A massless particle in a potential that changes its power in one dimension: local-energy bounds for a nonlocal operator

In the continuum in one dimension (ħ = c = 1), H = |p| + V(r), where |p| = √(−∇²), r = |x| and V = 4r²/√(1 + r²). Bound the lowest level E for even parity and odd parity. Gaps are relative to the kinetic energy.

Bounds are rounded outwards (lower ones down, upper ones up). Gaps come from the printed numbers.

Dividing out x turns the odd sector into the radial problem in D = 3 dimensions, and the even one has D = 1. The kernel of |p| is negative off the diagonal, so Barta's inequality survives: E ≥ inf L, with L = V + (|p|ψ)/ψ, for any positive ψ. Take ψ = z^h Q(z), with z = a²/(a² + r²), h = (D + 1)/2 and a polynomial Q. Since z^h is the Poisson kernel, |p| acts on it by a derivative in a, and further derivatives give |p|z^(h+j) = z^h Tⱼ(z)/a, with T₀ = 2hz − 1 and Tⱼ₊₁ = Tⱼ + [Tⱼ/2 − (1 − z)(hTⱼ + zTⱼ′)]/(h + j). For each number of terms, a is chosen anew and linear programs choose Q, which is rounded to integers, and interval arithmetic proves each infimum. The tables show L at a few radii, the Ritz upper bound from the same functions, and the gap between the two bounds.

For even parity, D = 1, and the recursion starts with T₀ = −1 + 2z, T₁ = −1/2 − 2z + 4z², T₂ = −3/8 − 3z/4 − 3z² + 6z³ and T₃ = −5/16 − z/2 − z² − 4z³ + 8z⁴.
- a = 0.8 and Q = 1 give L = V + (−5 + 10z)/4 ≥ 1.25, tightest at r = 0. This ψ has ⟨|p|⟩ = 5/8 and ⟨V⟩ ≈ 1.23364.
- a = 1 and Q = 1 + 119z give L = V + (−121 − 472z + 952z²)/(2Q) ≥ 1.461, tightest at r ≈ 0.40.
- a = 1.2 and Q = 1 + 8z + 55z² give L = V + (−1025 − 2210z − 5320z² + 13200z³)/(48Q) ≥ 1.502, tightest at r ≈ 0.43.
- a = 1.2 and Q = 38 − 90z + 1022z² − 154z³ give L = V + (−13125 − 17340z − 130880z² + 269920z³ − 49280z⁴)/(48Q) ≥ 1.51386, tightest at r ≈ 0 and 0.53.
terms | L(0.05) | L(0.15) | L(0.3) | L(0.6) | L(1.5) | lower | upper | gap | lower bound's time
1 | 1.250 | 1.254 | 1.287 | 1.585 | 4.296 | 1.25 | 1.8587 | 64% | 5 ms
2 | 1.495 | 1.486 | 1.467 | 1.498 | 2.651 | 1.461 | 1.5169 | 5.9% | 0.1 s
3 | 1.512 | 1.510 | 1.505 | 1.509 | 1.803 | 1.502 | 1.5149 | 1.4% | 0.1 s
4 | 1.51388 | 1.51402 | 1.51417 | 1.51400 | 1.51580 | 1.51386 | 1.514831 | 0.10% | 0.1 s
With up to eight terms Ritz reaches 1.514798, which leaves a gap of 0.098% of the kinetic energy, itself about 0.953.

For odd parity, D = 3, and the recursion starts with T₀ = −1 + 4z, T₁ = −1/4 − 2z + 6z², T₂ = −1/8 − z/2 − 3z² + 8z³ and T₃ = −5/64 − z/4 − 3z²/4 − 4z³ + 10z⁴.
- a = 0.8 and Q = 1 give L = V + (−5 + 20z)/4 ≥ 3.17, tightest at r ≈ 0.64. This ψ has ⟨|p|⟩ = 15/8 and ⟨V⟩ ≈ 1.6716.
- a = 1 and Q = 1 + 3z give L = V + (−7 − 8z + 72z²)/(4Q) ≥ 3.26, tightest at r ≈ 0.64.
- a = 1.2 and Q = 1 + 221z + 479z² give L = V + (−4645 − 27100z − 4440z² + 153280z³)/(48Q) ≥ 3.353, tightest at r ≈ 0.65.
- a = 1.2 and Q = 1 − 9z + 73z² − 27z³ give L = V + (−1845 − 2480z − 80880z² + 221440z³ − 86400z⁴)/(384Q) ≥ 3.4142, tightest at r ≈ 0.80.
- a = 1.2 and Q = 83 − 656z + 3185z² − 1153z³ − 457z⁴ + 309z⁵ give L ≥ 3.42206, tightest at r ≈ 1.7.
terms | L(0.12) | L(0.3) | L(0.6) | L(1.5) | L(3) | lower | upper | gap | lower bound's time
1 | 3.70 | 3.48 | 3.18 | 4.85 | 10.47 | 3.17 | 3.547 | 18% | 6 ms
2 | 3.54 | 3.43 | 3.27 | 4.65 | 10.02 | 3.26 | 3.432 | 8.1% | 80 ms
3 | 3.470 | 3.427 | 3.356 | 4.110 | 7.245 | 3.353 | 3.4246 | 3.4% | 0.1 s
4 | 3.4171 | 3.4230 | 3.4195 | 3.5141 | 3.702 | 3.4142 | 3.42302 | 0.42% | 0.1 s
6 | 3.42349 | 3.42233 | 3.42262 | 3.42475 | 5.959 | 3.42206 | 3.422986 | 0.044% | 0.2 s
With up to eight terms Ritz reaches 3.422984, which leaves a gap of 0.044% of the kinetic energy, itself about 2.12.

The step from even parity to odd parity is between 1.9072 and 1.9092.